Temple's bound by hand for the lowest S level of (p̄, μ⁻, ¹²C)

Particle 1 is an antiproton of mass 8.88, 2 is a muon of mass 1, and 3 is a ¹²C nucleus of mass 105.8, idealized as nonrelativistic point charges in continuous space. With ħ, e and the muon's mass set to 1,
H = p₁²/17.76 + p₂²/2 + p₃²/211.6 − 6/r₁ − 6/r₂ + 1/r₁₂,
where r₁ and r₂ are measured from particle 3 and p₃ = −p₁ − p₂.
The S sector has L = 0 and even parity. Its continuum starts at E∞ = −147.46313219…, the 1s energy of (p̄, ¹²C), whose reduced mass is about 8.192. Enclose its lowest level E₁ with a single exponential, relative to the binding energy B = E∞ − E₁.

Bounds are rounded outwards (lower ones down, upper ones up). Gaps and the final percentages come from the printed numbers.

Removing the recoil. Particle 3's kinetic energy and a share of particle 1's attraction form a hydrogenic problem, so p₃²/211.6 − 0.465/r₁ ≥ −105.8 × 0.465²/2. That leaves an atom with a fixed centre:
H ≥ H′ = p₁²/17.76 + p₂²/2 − 5.535/r₁ − 6/r₂ + 1/r₁₂ − 11.43830…

The next level. Removing the positive term 1/r₁₂ lowers the first levels to −165.463… (1s1s) and −151.963… (1s2s), so, rounding down, E₂ ≥ −151.97. With no level in between, (H − E₁)(H + 151.97) ≥ 0, which is Temple's E₁ ≥ ⟨H⟩ − σ²/(−151.97 − ⟨H⟩) for a state with ⟨H⟩ < −151.97 and variance σ².

An uncorrelated function. Take φ = exp(−49.2r₁ − 5.2r₂), with θᵢ the angle at particle i:
Hφ/φ ≈ −161.38478 + 0.0055689/r₁ − 0.75085/r₂ + 1/r₁₂ − 2.4181 cos θ₃.
Here ⟨1/r₁⟩ = 49.2, ⟨1/r₂⟩ = 5.2, ⟨1/r₁₂⟩ ≈ 5.1095 and ⟨cos θ₃⟩ = 0, so ⟨H⟩ ≈ −161.38478 + 0.27399 − 3.90442 + 5.10950 = −159.90571, which rounds up to −159.9057. Also ⟨1/r₁₂²⟩ ≈ 50.310, ⟨1/r₁²⟩ = 4841.28, ⟨1/(r₁r₁₂)⟩ ≈ 253.50, ⟨1/r₂²⟩ = 54.08, ⟨1/(r₂r₁₂)⟩ ≈ 46.573, ⟨cos² θ₃⟩ = 1/3 and ⟨cos θ₃/r₁₂⟩ ≈ 0.40657. The covariances of 1/r₁, 1/r₂, 1/r₁₂ and cos θ₃ are
[2421, 0, 2.113, 0; 0, 27.04, 20.00, 0; 2.113, 20.00, 24.20, 0.4066; 0, 0, 0.4066, 0.3333].
Weighted by the coefficients in Hφ/φ, the diagonal gives 0.08 + 15.24 + 24.20 + 1.95 and the cross terms −31.98, so σ² ≈ 9.49. Subtracting 9.49/7.9357 gives −161.102 ≤ E₁ ≤ −159.9057.

A correlated function. Take φ = exp(−49.2r₁ − 5.4r₂ + 0.25r₁₂):
Hφ/φ ≈ −162.48957 + 0.0055689/r₁ − 0.54896/r₂ + 641/(888r₁₂) + (205/148) cos θ₁ + 1.35 cos θ₂ − 2.5112 cos θ₃.
Here ⟨1/r₁⟩ ≈ 49.173, ⟨1/r₂⟩ ≈ 5.1543, ⟨1/r₁₂⟩ ≈ 5.0576, ⟨cos θ₁⟩ ≈ 0.10788, ⟨cos θ₂⟩ ≈ 0.98289 and ⟨cos θ₃⟩ ≈ −0.0049943, so ⟨H⟩ ≈ −162.48957 + 0.27384 − 2.82950 + 3.65081 + 0.14943 + 1.32690 + 0.01254 = −159.90555, which rounds up to −159.905. The covariances of 1/r₁, 1/r₂, 1/r₁₂, cos θ₁, cos θ₂ and cos θ₃ are
[2419, −0.09996, 2.159, −1.745, 0.3998, 0.08077; −0.09996, 26.66, 19.67, 0.3998, −0.1939, 9.855e-4; 2.159, 19.67, 23.65, −0.01962, −0.1788, 0.3998; −1.745, 0.3998, −0.01962, 0.3305, −0.003634, −0.3231; 0.3998, −0.1939, −0.1788, −0.003634, 0.004489, −0.003942; 0.08077, 9.855e-4, 0.3998, −0.3231, −0.003942, 0.3332].
Weighted by the coefficients in Hφ/φ, the diagonal gives 0.075 + 8.034 + 12.323 + 0.634 + 0.008 + 2.101 and the cross terms −15.488, so σ² ≈ 7.69. Subtracting 7.69/7.935 gives −160.875 ≤ E₁ ≤ −159.905.

For scale, a separate calculation with 111 Hylleraas terms gives −159.93429 ≤ E₁ ≤ −159.93412, whose upper end gives B ≈ 12.5. These are several choices of exp(−αr₁ − βr₂ + γr₁₂), some tuned on a coarse grid:
choice | α, β, γ | E₁ ≤ | σ² | E₁ ≥ | gap/B
hydrogenic | 49.1543…, 5.9438…, 0 | −159.481 | 30.64 | −163.57 | 0.33
tuned for ⟨H⟩ at γ = 0 | 49.2, 5, 0 | −159.926 | 9.70 | −161.146 | 0.098
tuned for Temple at γ = 0 | 49.2, 5.2, 0 | −159.9057 | 9.49 | −161.102 | 0.096
tuned for ⟨H⟩ | 49.2, 5, 0 | −159.926 | 9.70 | −161.146 | 0.098
tuned for Temple | 49.2, 5.4, 0.25 | −159.905 | 7.69 | −160.875 | 0.078
exact cusps | 49.1543…, 5.9438…, 0.8987… | −159.8488 | 19.612 | −162.339 | 0.20

One more term, ψ = (1 + t f) exp(−49.2r₁ − 5.4r₂ + 0.25r₁₂), with t chosen for the lower bound:
f | t | E₁ ≤ | σ² | E₁ ≥ | gap/B
r₁₂² | −0.41 | −159.834 | 6.85 | −160.706 | 0.070
r₁r₂ cos θ₃ | 1.4 | −159.9188 | 4.60 | −160.498 | 0.046
r₂² | 0.88 | −159.843 | 7.25 | −160.764 | 0.074
The table leaves out f = r₁₂, (r₁ − r₂)², r₁r₂, r₁, r₂ and (r₁₂ − r₂), each of which removes under 3% of the lower bound's error. For f = r₁r₂ cos θ₃, in Lehmann's form, E₁ ≥ −151.97 + ‖(H + 151.97)ψ‖²/⟨ψ|H + 151.97|ψ⟩ ≈ −151.97 − (70.659 − 4.0628t + 1.4319t²)/(7.9356 + 0.019085t − 0.0071318t²), which at t = 1.4 is at least −160.498.

Measured from −159.93412, that function's upper bound is 0.12% of B higher and its lower bound 4.5% lower, against 44% without repulsion.